Sums of squares for a spin-½ chain with XIX, XZ, ZX and Z terms

Each site n ∈ ℤ has a spin ½, with Pauli matrices Xₙ, Yₙ, Zₙ, and

H = Σₙ [−XₙXₙ₊₂ − 0.5 (XₙZₙ₊₁ + ZₙXₙ₊₁) − 0.25 Zₙ].

Bound the ground-state energy per site, e, by writing H as a constant plus squares.

Bounds are rounded outwards (lower ones down, upper ones up), but values after ≈ are rounded to the nearest. Gaps come from the printed numbers, unless stated otherwise.

Term by term, e ≥ −2.25. Anticommuting terms do better: (−0.5X₁Z₂ − 0.25Z₁)² = 0.3125 and (−X₁X₃ − 0.5Z₁X₂)² = 1.25, so e ≥ −√0.3125 − √1.25 ≥ −1.678.

A square A†A has a nonnegative mean, and a Pauli string's lies in [−1, 1]. Write ≃ for equality once summed over translates.
A = 12 − 3X₂ − 2Z₂ − 3X₁Z₂ − 4Z₂X₃ − 3iX₃Y₄ − 8X₂X₄ + 2X₂X₃Z₄ has A†A = 259 + 12X₁ − 72X₂ − 48Z₂ + 16X₃ + 48X₄ − 72X₁Z₂ − 96Z₂X₃ − 12X₃Z₄ + 24X₁X₃ − 204X₂X₄ ≃ 259 + 4X₁ − 48Z₁ − 84X₁Z₂ − 96Z₁X₂ − 180X₁X₃.
The summand of H is then ≃ (1/192) A†A − 259/192 − (1/48) X₁ − (1/16) X₁Z₂ − (1/16) X₁X₃, so e ≥ −259/192 − 1/48 − 1/16 − 1/16 = −287/192 ≈ −1.4948.

A better choice:
B = 9 − X₃ − 3Z₃X₄ − 7X₁X₃ − 6Y₁Y₃ − 6Z₁Z₃ has B†B = 212 + 14X₁ − 18X₃ − 54Z₃X₄ − 198X₁X₃ − 192Y₁Y₃ − 192Z₁Z₃ + 36Z₁X₄ ≃ 212 − 4X₁ − 54Z₁X₂ − 198X₁X₃ − 192Y₁Y₃ − 192Z₁Z₃ + 36Z₁X₄.
C = 11 − 3X₃ − 2Z₃ − 6X₂Z₃ − 2Z₃X₄ + 5Y₁Y₃ + 5Z₁Z₃ − 6X₃X₅ has C†C = 260 − 20Z₁ + 24X₂ − 66X₃ − 44Z₃ + 8X₄ + 36X₅ − 60Z₁X₂ − 132X₂Z₃ − 44Z₃X₄ − 50X₁X₃ + 110Y₁Y₃ + 110Z₁Z₃ + 24X₂X₄ − 132X₃X₅ − 20Z₁X₄ ≃ 260 + 2X₁ − 64Z₁ − 132X₁Z₂ − 104Z₁X₂ − 158X₁X₃ + 110Y₁Y₃ + 110Z₁Z₃ − 20Z₁X₄.
The summand of H is then ≃ 0.00211 B†B + 0.00368 C†C − 1.40412 + 0.00108 X₁ − 0.01448 Z₁ − 0.01424 X₁Z₂ − 0.00334 Z₁X₂ − 0.00078 X₁X₃ + 0.00032 Y₁Y₃ + 0.00032 Z₁Z₃ − 0.00236 Z₁X₄, so e ≥ −1.44104, after subtracting the sizes of the leftover strings.

Matrix-product states of bond dimension χ give e ≤ −1.343 (χ = 2), −1.3505 (χ = 4) and −1.3506 (χ = 8 to 32). From its unrounded means, the best has ⟨B†B⟩ = 6.27 and ⟨C†C⟩ = 15.43. With their weights these contribute 0.0132 + 0.0568 = 0.0700 to its excess of about 0.0904 over −1.44104, and the leftover strings the rest. The best product state found has −1.3119, which puts the correlation energy at about 0.0387. Gaps to −1.3506 below are fractions of that.

A semidefinite program finds the best squares built from all strings, of limited length, in a window of sites, with leftover terms of H bounded by their size:

most factors | most sites spanned | window | strings | e ≥ | gap | time
1 | 1 | 4 | 13 | −2.011 | 17× | 0.01 s
1 | 1 | 12 | 37 | −2.010 | 17× | 0.02 s
2 | 2 | 4 | 40 | −1.434 | 216% | 0.02 s
2 | 2 | 10 | 112 | −1.372 | 55% | 0.3 s
2 | 3 | 6 | 100 | −1.373 | 58% | 0.2 s
3 | 3 | 4 | 112 | −1.434 | 216% | 0.1 s
3 | 3 | 6 | 208 | −1.372 | 55% | 2 s
2 | 3 | 10 | 184 | −1.3550 | 11% | 3 s

So −1.3550 ≤ e ≤ −1.3506. The lower bound comes from the row (2, 3, 10), by a separate certificate that is not printed. The row (2, 2, 10) falls from −1.372 to −1.386 when the squares may not use Yₙ anywhere, −1.373 without Zₙ, −1.373 without XₙXₙ₊₁ and −1.373 without Xₙ. Dropping XₙYₙ₊₁, YₙXₙ₊₁, ZₙXₙ₊₁ or XₙZₙ₊₁ alone widens its unrounded gap by under 4%. Other strings, which it uses no more than these, were not tested.

uncertified mean | best row's optimum | trial state
XₙXₙ₊₂ | 0.733 | 0.733
XₙZₙ₊₁ | 0.501 | 0.493
ZₙXₙ₊₁ | 0.501 | 0.493
Zₙ | 0.485 | 0.498
Xₙ | 0.761 | 0.817
YₙYₙ₊₂ | −0.121 | −0.102
ZₙZₙ₊₂ | 0.365 | 0.343
ZₙXₙ₊₃ | 0.440 | 0.434